Freezing one spin at a time: a lower bound for a 12-site piece of the triangular lattice in the attractive Hubbard model

The sites, with one orbital each, lie on a triangular grid:

 1   2   3
       4   5
     6   7   8   9
  10  11      12

The 19 nearest-neighbour bonds are 1–2–3–4–5, 6–7–8–9, 10–11, 2–4, 3–5, 4–6, 4–7, 5–7, 5–8, 6–10, 6–11, 7–11, 8–12 and 9–12. The Hamiltonian is H = −t Σ hᵢⱼ + Σ εᵢnᵢ + U Σ nᵢ↑nᵢ↓, where hᵢⱼ = Σσ (c†ᵢσ cⱼσ + h.c.) hops along a bond. Here t = 1 and U = −4, so energies are in units of t. The site energy εᵢ is −3 on site 1, and 0 elsewhere.

We bound E₀, the lowest energy of this finite lattice model with 12 electrons, from below using only 12×12 matrices.

Bounds are rounded outwards (lower ones down, upper ones up), unless marked “about”. Gaps and percentages come from the printed numbers.

The one-electron levels are −3.821, −3.269, −2.131, −1.876, −0.542, 0.253, 0.710, 1, 1.055, 1.568, 1.934 and 2.118, so 12 free electrons close a shell below a gap of 0.457. Minimizing the one-body part and the interaction separately gives about −46.77. From above, the best determinant found gives −37.015 and a Lanczos vector of spin 0 over 853,776 determinants gives E₀ ≤ −38.840, a correlation energy of 1.825.

Every multiplet has a state with six electrons of each spin. Write H = H↑ + H↓, where H↑ has the up spins' one-body terms and half of the interaction. The down electrons don't move in H↑ (a Falicov–Kimball model), so its minimum is found by freezing them on six sites, lowering those by 2, and filling the lowest six levels. H↓ has the same minimum. There are 924 patterns, in 672 symmetry classes, and all were bounded in interval arithmetic in 0.05 s. These are the lowest eight and the highest two. A bond is cut if just one of its ends holds a frozen electron.

frozen on | equivalent patterns | bonds cut | moving electrons there | energy ≥
{1, 2, 5, 7, 9, 10} | 2 | 13 | 4.77 | −19.8120
{1, 4, 5, 7, 9, 10} | 2 | 13 | 4.73 | −19.7112
{1, 2, 5, 6, 9, 10} | 2 | 12 | 4.78 | −19.7080
{1, 3, 5, 7, 9, 10} | 2 | 13 | 4.71 | −19.7054
{1, 2, 5, 7, 8, 10} | 1 | 11 | 4.71 | −19.7007
{1, 3, 7, 8, 9, 10} | 2 | 13 | 4.81 | −19.6779
{1, 3, 5, 6, 9, 10} | 2 | 12 | 4.73 | −19.6565
{1, 2, 3, 7, 9, 10} | 2 | 12 | 4.78 | −19.6382
{2, 3, 4, 8, 9, 12} | 1 | 7 | 3.57 | −17.6635
{6, 8, 9, 10, 11, 12} | 1 | 5 | 3.61 | −17.6541

With {1, 2, 5, 7, 9, 10} frozen, the filled levels are −5.382, −4.767, −3.108, −2.914, −2.228 and −1.413, and the next is −0.130. Before rounding, the filled levels add up to the table's first energy, so E₀ ≥ 2×(−19.8120) = −39.6240. That closes 90% of the distance from −46.77 to the upper bound and leaves 43% of the correlation energy.

Nothing yet makes the frozen and the moving electrons share one density, as the two spins do at Sᶻ = 0 in any multiplet. Adding Σ wᵢ(nᵢ↑ − nᵢ↓) to H↑ and subtracting it from H↓ leaves H unchanged, and keeps the halves mirror images. A moving electron now pays wᵢ and a frozen one −wᵢ. The table gives mean densities per spin and site for the pattern above, each rounded on its own, and tuned values of w, with w₁ = 0.

equivalent sites | frozen | moving | trial state | w
1 | 1 | 0.99 | 0.99 | 0
2 | 1 | 0.74 | 0.45 | 0.96
3 | 0 | 0.23 | 0.45 | 1.1
4 | 0 | 0.21 | 0.38 | 1.17
5 | 1 | 0.80 | 0.59 | 0.93
6 | 0 | 0.22 | 0.41 | 1.2
7 | 1 | 0.71 | 0.47 | 1.04
8 | 0 | 0.21 | 0.38 | 0.97
9, 12 | 1/2 | 0.43 | 0.41 | 0.81
10 | 1 | 0.82 | 0.73 | 0.76
11 | 0 | 0.20 | 0.32 | 1.04

lowest patterns now | bonds cut | filled levels' sum ≥ | Σw over the pattern | energy ≥
{1, 3, 4, 8, 9, 11} | 14 | −14.5412 | 5.09 | −19.6312
{1, 2, 5, 6, 8, 10} | 12 | −14.8111 | 4.82 | −19.6311
{1, 4, 5, 7, 9, 10} | 13 | −14.9198 | 4.71 | −19.6298
{1, 3, 6, 8, 9, 10} | 12 | −14.7895 | 4.84 | −19.6295
{1, 3, 5, 6, 9, 10} | 12 | −14.8293 | 4.8 | −19.6293
{1, 3, 4, 6, 7, 11} | 9 | −14.0790 | 5.55 | −19.6290

So E₀ ≥ 2×(−19.6312) = −39.2624, and the gap shrinks by 46%, to 23% of the correlation energy. For other U and electron numbers N the same steps give:

U | N | a lowest pattern at w = 0 | bonds cut | E₀ ≥ | with tuned w | E₀ ≤ (determinant)
0.5 | 12 | {2, 6, 8, 9, 11, 12} | 10 | −21.599 | −21.207 | −21.127
2 | 12 | {3, 4, 6, 8, 9, 11} | 13 | −18.569 | −17.264 | −16.295
4 | 12 | {3, 4, 6, 8, 9, 11} | 13 | −15.624 | −13.168 | −10.757
8 | 12 | {3, 4, 6, 8, 9, 11} | 13 | −12.111 | −9.001 | −6.480
16 | 12 | {2, 5, 6, 7, 9, 10} | 14 | −9.360 | −6.351 | −4.746
−4 | 6 | {1, 4, 8} | 10 | −25.546 | −25.132 | −24.017
−4 | 8 | {1, 4, 8, 11} | 13 | −31.705 | −31.165 | −29.569
−4 | 10 | {1, 3, 7, 9, 10} | 13 | −36.057 | −35.770 | −33.536
−4 | 14 | {1, 2, 5, 7, 9, 10, 12} | 13 | −42.754 | −42.410 | −40.461
−4 | 16 | {1, 2, 5, 6, 9, 10, 11, 12} | 11 | −45.671 | −45.378 | −43.671
−4 | 18 | {1, 2, 3, 5, 6, 9, 10, 11, 12} | 10 | −48.441 | −48.048 | −46.757